Anticommutation bounds for Ising bonds with mixed axes in a field on a triangle of triangles

With Pauli matrices X, Y, Z on 9 sites, H is the sum of
3XᵢXⱼ on i–j = 1–2, 1–9, 2–3, 3–4, 4–5, 5–6, 6–7, 7–8, 8–9
3ZᵢZⱼ on i–j = 1–3, 4–6, 7–9
−2Zᵢ on every site
Bound its lowest eigenvalue E₀.

Bounds, including those on the stars' eigenvalues, are rounded outwards (lower ones down, upper ones up). Percentages come from the printed bounds.

The 21 terms alone give E₀ ≥ −12×3 − 9×2 = −54. If strings P anticommute in pairs, (Σ cP)² = Σ c². Split H into such groups, and add up their minima:
  3X₁X₂ − 2Z₂ ≥ −√13
  3X₁X₉ − 2Z₉ ≥ −√13
  3X₂X₃ + 3Z₁Z₃ ≥ −√18
  3X₃X₄ − 2Z₃ ≥ −√13
  3X₄X₅ − 2Z₄ ≥ −√13
  3X₅X₆ + 3Z₄Z₆ ≥ −√18
  3X₆X₇ − 2Z₇ ≥ −√13
  3X₇X₈ + 3Z₇Z₉ ≥ −√18
  3X₈X₉ − 2Z₈ ≥ −√13
  −2Z₁ ≥ −2
  −2Z₅ ≥ −2
  −2Z₆ ≥ −2
So E₀ ≥ −6×√13 − 3×√18 − 3×2 ≥ −40.362.

Halving some terms between two groups does better:
  3X₁X₂ − 2Z₁ ≥ −√13
  3X₁X₉ − 2Z₉ ≥ −√13
  1.5X₂X₃ − 2Z₂ ≥ −2.5
  1.5X₂X₃ − 2Z₃ ≥ −2.5
  3X₃X₄ + 3Z₁Z₃ ≥ −√18
  1.5X₄X₅ − 2Z₄ ≥ −2.5
  1.5X₄X₅ − 2Z₅ ≥ −2.5
  3X₅X₆ + 3Z₄Z₆ ≥ −√18
  3X₆X₇ − 2Z₆ ≥ −√13
  1.5X₇X₈ − 2Z₇ ≥ −2.5
  1.5X₇X₈ − 2Z₈ ≥ −2.5
  3X₈X₉ + 3Z₇Z₉ ≥ −√18
So E₀ ≥ −3×√13 − 6×2.5 − 3×√18 ≥ −38.545.

Or split H into stars, each with the field on a site and half of each of its bonds. Their lowest eigenvalues are at least −4.61 for {1,3,4,6,7,9} and −3.606 for {2,5,8}, so E₀ ≥ −38.478.

From above, take a stabilizer state with Z₂ = +1 and X₁X₉ = X₃X₄ = X₄X₅ = X₅X₆ = X₆X₇ = X₇X₈ = X₈X₉ = −1. The other 13 terms average 0, as each anticommutes with one of these (X₁X₂ with Z₂, X₂X₃ with Z₂, Z₁Z₃ with X₁X₉, Z₄Z₆ with X₃X₄, Z₇Z₉ with X₁X₉, Z₁ with X₁X₉, Z₃ with X₃X₄, Z₄ with X₃X₄, …). So E₀ ≤ −7×3 − 2 = −23.

Diagonalization certifies −27.12594 ≤ E₀ ≤ −27.12593. Relative to that upper bound, the groups are 42% off, the stars 42% and the stabilizer state 15%. A moment bound minimizes ⟨H⟩ requiring only ⟨O†O⟩ ≥ 0, for O in the span of 1 and:
  the 27 single Paulis (26 moments after symmetry): E₀ ≥ −36.765, 36% off
  the 21 terms, knowing only which anticommute (Lovász): E₀ ≥ −38.184, 41% off
  the terms, with their true products (39 moments): E₀ ≥ −32.190, 19% off
  + all strings on a site or bond (286 moments, 0.3 s): E₀ ≥ −29.028, 7.0% off
  + products of touching terms (342 moments, 0.3 s): E₀ ≥ −28.383, 4.6% off
  + products of any two terms (848 moments, 4 s): E₀ ≥ −27.518, 1.4% off

Uncertified means of each type of term:
term | Lovász | last relaxation | a ground state
XX | −0.707 | −0.704 | −0.703
ZZ | −0.707 | −0.240 | −0.173
Z | 0.707 | 0.354 | 0.366